Bounds from closed walks for the Hubbard model on a chain with four-rings and four sites per cell at n = 1

Spin-½ electrons move on an infinite one-dimensional lattice with sites A, B, C and D in each cell. Each cell's bonds, with the far end's cell offset in brackets, are of four types:
  α: A–B
  β: B–D
  γ: C–D
  δ: A–B(1), B–A(1)
Coordination numbers are 3 for A, 4 for B, 1 for C, and 2 for D.

  H = −Σ_bonds t T_ij + Σ_sites U d_i,

with T_ij = Σ_σ (c†_iσ c_jσ + h.c.), n_i = n_i↑ + n_i↓ and d_i = n_i↑ n_i↓. Here t = 1 and U = 16. There is n = 1 electron per site, and e is the ground-state energy per site. What do closed walks prove about e and ⟨d⟩?

Bounds are rounded outwards (lower ones down, upper ones up). Gaps come from the printed bounds, as does the percentage after “at least”, which is rounded down.

The Langer–Mattis bound. The lattice is bipartite, with A and D on one side and B and C on the other, so averaging over particle–hole conjugation makes every ⟨n_iσ⟩ = ½. Then b_iσ = (2n_i,−σ − 1)c_iσ has {b, b†} = 1 and ⟨{c, b†}⟩ = 0, so c and b obey Pauli's principle as two orbitals would. Since d = (c†b + b†c)/4 + n_σ/2, H is quadratic in them apart from U/4 per site, and a level ε of the hopping matrix gives the block [[ε, 2], [2, 0]] for each spin. Filling the negative levels gives
  e ≥ 4 − avg √(ε² + 16),
where avg is the mean over that matrix's spectrum. The Fermi sea in a staggered magnetic field ±Δ has ⟨d_i⟩ = ¼ − m_i², m_i being its staggered shift of ⟨n_i↑⟩. With |U|m² ≥ 2Δm − Δ²/|U|,
  e ≤ 4 + Δ²/16 − avg √(ε² + Δ²).

At wave number k the levels solve ε⁴ − (5 + 4 cos k + 2 cos 2k)ε² + 3 + 4 cos k + 2 cos 2k = 0. Let w count the walks of j steps to each site. Then Σw², averaged over the start, is M_2j = avg ε^2j.
  From A, by j:
    1: 1 on B(−1), B, B(1). Σw² = 3.
    2: 3 on A; 2 on A(−1), A(1); 1 on A(−2), D(−1), D, D(1), A(2). Σw² = 22.
    3: 8 on B; 7 on B(−1), B(1); 3 on B(−2), B(2); 1 on B(−3), C(−1), C, C(1), B(3). Σw² = 185.
    4: 22 on A; 18 on A(−1), A(1); 11 on A(−2), A(2); 9 on D; 8 on D(−1), D(1); 4 on A(−3), A(3); 3 on D(−2), D(2); 1 on A(−4), D(−3), D(3), A(4). Σw² = 1637.
  From B, by j:
    1: 1 on A(−1), A, D, A(1). Σw² = 4.
    2: 4 on B; 2 on B(−1), B(1); 1 on B(−2), C, B(2). Σw² = 27.
    3: 8 on A; 7 on A(−1), A(1); 5 on D; 3 on A(−2), A(2); 2 on D(−1), D(1); 1 on A(−3), D(−2), D(2), A(3). Σw² = 217.
    4: 27 on B; 20 on B(−1), B(1); 12 on B(−2), B(2); 5 on C; 4 on B(−3), B(3); 2 on C(−1), C(1); 1 on B(−4), C(−2), C(2), B(4). Σw² = 1886.
  From C, by j:
    1: 1 on D. Σw² = 1.
    2: 1 on B, C. Σw² = 2.
    3: 2 on D; 1 on A(−1), A, A(1). Σw² = 7.
    4: 5 on B; 2 on B(−1), C, B(1); 1 on B(−2), B(2). Σw² = 39.
    5: 9 on A; 8 on A(−1), A(1); 7 on D; 3 on A(−2), A(2); 2 on D(−1), D(1); 1 on A(−3), D(−2), D(2), A(3). Σw² = 288.
    6: 32 on B; 22 on B(−1), B(1); 13 on B(−2), B(2); 7 on C; 4 on B(−3), B(3); 2 on C(−1), C(1); 1 on B(−4), C(−2), C(2), B(4). Σw² = 2423.
  From D, by j:
    1: 1 on B, C. Σw² = 2.
    2: 2 on D; 1 on A(−1), A, A(1). Σw² = 7.
    3: 5 on B; 2 on B(−1), C, B(1); 1 on B(−2), B(2). Σw² = 39.
    4: 9 on A; 8 on A(−1), A(1); 7 on D; 3 on A(−2), A(2); 2 on D(−1), D(1); 1 on A(−3), D(−2), D(2), A(3). Σw² = 288.
    5: 32 on B; 22 on B(−1), B(1); 13 on B(−2), B(2); 7 on C; 4 on B(−3), B(3); 2 on C(−1), C(1); 1 on B(−4), C(−2), C(2), B(4). Σw² = 2423.
Carried on to j = 6, this gives M_2 = (3 + 4 + 1 + 2)/4 = 2.5, M_4 = (22 + 27 + 2 + 7)/4 = 14.5, M_6 = (185 + 217 + 7 + 39)/4 = 112, M_8 = (1637 + 1886 + 39 + 288)/4 = 962.5, M_10 = 8662.5 and M_12 = 79876.

In x = ε², the square root has negative even derivatives and positive odd ones. So Gauss's quadrature overestimates its mean, and Radau's, with an extra node at x = 0, underestimates it.
  One Gauss node, at M_2: e ≥ 4 − √(2.5 + 16) ≥ −0.3012.
  One Radau node, at M_4/M_2 = 5.8 with weight M_2²/M_4 = 25/58, and Δ = 7.8: 4 + 3.8025 − (33/58) × 7.8 − (25/58)√(5.8 + 60.84) gives e ≤ −0.1541.
More nodes are zeros of the orthogonal polynomials P_(j+1) = εP_j − a_j P_(j−1), with a_j = 2.5, 3.3, 186/55, 2080/1023, 46277/19344, ≈2.7042. Numbers marked ≈ are rounded from exact fractions, which the later steps use. An equation with ≈ has rounded coefficients, and the nodes solve the exact one. Each sum is of weight × square root, and its bound is certified from unrounded values.
  Gauss, to M_6: 11x² − 101x + 93 = 0 at 1.03818 and 8.14364; 0.79427 × 4.12773 + 0.20573 × 4.91362 ≈ 4.28941, so e ≥ −0.2895.
  Radau, to M_8, Δ = 7.8: 93x² − 1043x + 1883 = 0 at 2.26133 and 8.95373; 0.33138 × 7.80000 + 0.52098 × 7.94363 + 0.14764 × 8.35426 ≈ 7.95666, so e ≤ −0.1541.
  Gauss, to M_10: 624x³ − 8491x² + 26341x − 12621 = 0 at 0.58456, 3.71894 and 9.30387; 0.60533 × 4.07241 + 0.27320 × 4.44060 + 0.12147 × 5.03030 ≈ 4.28935, so e ≥ −0.2894.
  Radau, to M_12, Δ = 7.8: x³ − 16.312x² + 72.541x − 74.978 ≈ 0 at 1.48341, 5.31072 and 9.51741; 0.24199 × 7.80000 + 0.51198 × 7.89452 + 0.14287 × 8.13331 + 0.10316 × 8.38793 ≈ 7.95666, so e ≤ −0.1541.
Walks of 16, 24 or 32 steps give −0.2894 ≤ e ≤ −0.1541, in <0.1 s. By Radau's rule the lower formula is at most −0.2893.

Anderson's bound instead spreads one cell of H − μN over equivalent terms of an operator h on the sites A0 A1 B1 C1 D1 A2, numbered from 1, and takes its lowest level over all particle numbers. Sites are named by position, so B1 is site B of cell 1. The best weights, at μ = 8, round to
  h = −T_23 − T_35 − T_45 − 2(T_13 + T_36)/2 + 10.67(d_1 + d_6)/2 + 5.33 d_2 + 16 d_3 + 16 d_4 + 16 d_5 − 5.33(n_1 + n_6)/2 − 2.67 n_2 − 8 n_3 − 8 n_4 − 8 n_5.
With 0, 1, 2, … electrons the lowest levels are about 0.00, −9.55, −17.97, −24.90, −28.27, −30.74, −33.074, −30.74, −28.27, −24.90, −17.97, −9.55, 0.00. The proved minimum gives e ≥ [−33.0739 + 8 × 4]/4 ≥ −0.2685.
Below, U varies, and the best bounds' gap is relative to |upper bound|.
U | Langer–Mattis | cluster | upper bound | gap
4 | −0.7434 | −0.8137 | −0.5366 | 39%
8 | −0.4982 | −0.5070 | −0.2981 | 67%
16 | −0.2894 | −0.2685 | −0.1541 | 74%
32 | −0.1530 | −0.1352 | −0.0778 | 74%
64 | −0.0777 | −0.0677 | −0.0390 | 74%
The cluster is better at U = 16, 32 and 64. At large U the two formulas tend to −5/|U| and −2.5/|U|.

At U = 16, a matrix-product state of bond dimension 100 improves the upper bound to −0.1982, so at least 32% of the gap between the two 32-step bounds lies on the upper side. Thus −0.2685 ≤ e ≤ −0.1982. The lower bound comes from the cluster, as worked above. Since e is concave in U with slope ⟨d⟩, the chord to U = 32 gives ⟨d⟩ ≥ (−0.1352 + 0.1982)/16 ≥ 0.003, and that to U = 8 gives ⟨d⟩ ≤ (−0.1982 + 0.4982)/8 ≤ 0.038. Uncertified, the lower formula's slope is 0.016, and the best trial state has 0.012.